Bazley's bounds for two particles in a two-dimensional trap, with Rydberg-dressed repulsion

Two particles in ℝ² have H = ½(p₁² + p₂² + r₁² + r₂²) + V in oscillator units, with V = 800/(64 + r⁶) at distance r. E is the lowest level with relative angular momentum 3 (as for polarized fermions) and an unexcited centre of mass.

Bounds are rounded outwards (lower ones down, upper ones up). Gaps come from the printed numbers.

Write the state as f(r) times the free r³ exp(−r²/4). On f, H = 5 + K + V, and means ⟨…⟩ have the weight r⁷ exp(−r²/2). Here Krᵏ = k rᵏ − k(k + 6) rᵏ⁻², so Kr² = −16 + 2r². ⟨Krᵏ⟩ = 0 gives ⟨r²⟩ = 8, ⟨r⁴⟩ = 80, ⟨r⁶⟩ = 960, ⟨r⁸⟩ = 13440 and ⟨r¹⁰⟩ = 215040.

K has eigenfunctions f₀ = 1 and f₁ = 1 − (1/8)r², at 0 and 2, and ⟨f₁²⟩ = ⟨1 − (1/4)r² + (1/64)r⁴⟩ = 1 − 2 + 5/4 = 1/4. If P projects on the first n, Schwarz's inequality gives Bazley's V ≥ P(PV⁻¹P)⁻¹P. K plus this smaller operator is an n × n matrix with all other levels untouched, so its levels are lower bounds. V⁻¹ = (64 + r⁶)/800 needs
⟨f₀|64 + r⁶|f₀⟩ = ⟨64 + r⁶⟩ = 64 + 960 = 1024
⟨f₀|64 + r⁶|f₁⟩ = ⟨64 − 8r² + r⁶ − (1/8)r⁸⟩ = 64 − 64 + 960 − 1680 = −720
⟨f₁|64 + r⁶|f₁⟩ = ⟨64 − 16r² + r⁴ + r⁶ − (1/4)r⁸ + (1/64)r¹⁰⟩ = 976.
Normalized, V⁻¹ ≈ [[1.280, −1.800], [−1.800, 4.880]], which is inverted before rounding.
n = 1 gives the level 800/1024 ≈ 0.781 < 2, so E − 5 ≥ 0.781.
For n = 2, inverting and adding K gives [[1.6232, 0.5987], [0.5987, 2.4258]], with lowest eigenvalue 2.0245 − √(0.4013² + 0.5987²) ≈ 1.304 < 4, so E − 5 ≥ 1.303.

Rayleigh–Ritz in the same functions gives upper bounds. Here are the bounds on E − 5, with gaps relative to V's shift of this level, about 1.36.
n | lower | upper | gap
1 | 0.781 | 2.875 | 154%
2 | 1.303 | 1.374 | 5.2%
4 | 1.342 | 1.366 | 1.8%
8 | 1.3593 | 1.3609 | 0.12%
16 | 1.360716 | 1.360790 | 0.0054%
32 | 1.36078838 | 1.36078870 | 2.4×10⁻⁵%
Inner projections and Rayleigh–Ritz on 24 powers of r, odd ones included (0.27 s), give 1.360788637 ≤ E − 5 ≤ 1.360788687. Altogether 6.360788637 ≤ E ≤ 6.360788687.